Randomly frozen atoms in a harmonic kagome lattice: the zero-point energy

Atoms of mass 1 on the infinite kagome lattice (corner-sharing triangles) have one displacement x each. A site has 4 neighbours. A bond costs ½K(x_i − x_j)², with K = 1. Independently, with probability 1/2, each atom is frozen in place.
Bound the quantum ground-state energy per atom, e, with ħ = 1.

Bounds and ranges, including those in percent, are rounded outwards (lower ends down, upper ends up). Gaps and other percentages come from the printed bounds.

Let ξ = 1 or 0 be the factor on an atom's inverse mass, so that ξ_k = ⟨ξᵏ⟩ = 1/2 for every k ≥ 1. With D the force-constant matrix in mass-weighted coordinates, e = ½ tr √D per atom. This is 0.953462 to 0.953485 if every ξ = 1, and 0 if every ξ = 0. It is jointly concave in the ξ's and, as a trace norm, jointly convex in their square roots. By Jensen's inequality, the uniform crystal with ξ = 1/2 gives e ≤ 0.675, and that with ξ = 1/4 = ⟨√ξ⟩² gives e ≥ 0.476. The latter is also the energy of two pure domains, up to rounding.

At most μ₀ = 1/2 mode per atom can have ω > 0. The moments μ_k = tr Dᵏ per atom are sums over closed walks on the atoms. Staying has the weight 4/m, and stepping along a bond −K/m. Using one atom j times brings a factor ξ_j:
μ₁ = 4ξ₁ = 2
μ₂ = 16ξ₂ + 4ξ₁² = 9
μ₃ = 64ξ₃ + 48ξ₁ξ₂ − 4ξ₁³ = 87/2
μ₄ = 256ξ₄ + 256ξ₁ξ₃ + 132ξ₂² − 40ξ₁²ξ₂ = 220
μ₅ = 1024ξ₅ + 1280ξ₁ξ₄ + 1360ξ₂ξ₃ − 80ξ₁²ξ₃ − 100ξ₁ξ₂² − 40ξ₁³ξ₂ = 1147

Now 2e sums ω over the modes, and μ_k sums ω²ᵏ. By Hölder's inequality, e ≤ ½√(μ₀μ₁) ≤ 0.5000 and e ≥ ½√(μ₁³/μ₂) ≥ 0.4714. Polynomials that are nonnegative for ω ≥ 0 and have no odd power beyond ω, summed over the modes, do better:
(ω − 1.5)²(ω − 2.5)²(ω² + 8ω + 19.75) = ω⁶ − 20.75ω⁴ + 238.1875ω² − 480ω + 277.734375 ≥ 0, so 960e ≤ 277.734375μ₀ + 238.1875μ₁ − 20.75μ₂ + μ₃, or e ≤ 0.4917.
ω(ω − 2)⁴(ω³ + 8ω² + 23.2ω + 25.6) = ω⁸ − 16.8ω⁶ + 112ω⁴ − 448ω² + 409.6ω ≥ 0, so 819.2e ≥ 448μ₁ − 112μ₂ + 16.8μ₃ − μ₄, or e ≥ 0.4868.

Such polynomials with n double roots need the moments up to μ_2n, and the best roots are Gauss nodes. The moments are exact, from an expansion in the fluctuations of ξ with the listed number of terms.
n | μ_2n/μ_(2n−1) | terms | e ≥ | e ≤ | gap/upper bound | seconds from n − 1 to n
2 | 5.06 | 86 | 0.48835 | 0.49127 | 0.59% | 0.002
3 | 5.33 | 461 | 0.49033 | 0.49080 | 0.096% | 0.004
4 | 5.48 | 2321 | 0.490656 | 0.490744 | 0.018% | 0.006
5 | 5.57 | 11349 | 0.490717 | 0.490737 | 0.0041% | 0.02
6 | 5.64 | 54464 | 0.490730 | 0.490736 | 0.0012% | 0.1
In all, 0.490730 ≤ e ≤ 0.490736.

The random mixture lies 2.933% to 2.938% above two pure domains. At other probabilities, with n = 7:
probability | μ₁ | μ₂ | e ≥ | e ≤ | excess over domains
0.1 | 3.6 | 17.64 | 0.864496 | 0.864667 | 0.74% to 0.77%
0.25 | 3 | 14.25 | 0.727091 | 0.727116 | 1.674% to 1.681%
0.75 | 1 | 4.25 | 0.247860 | 0.247861 | 3.980% to 3.984%
0.9 | 0.4 | 1.64 | 0.099672 | 0.099673 | 4.534% to 4.538%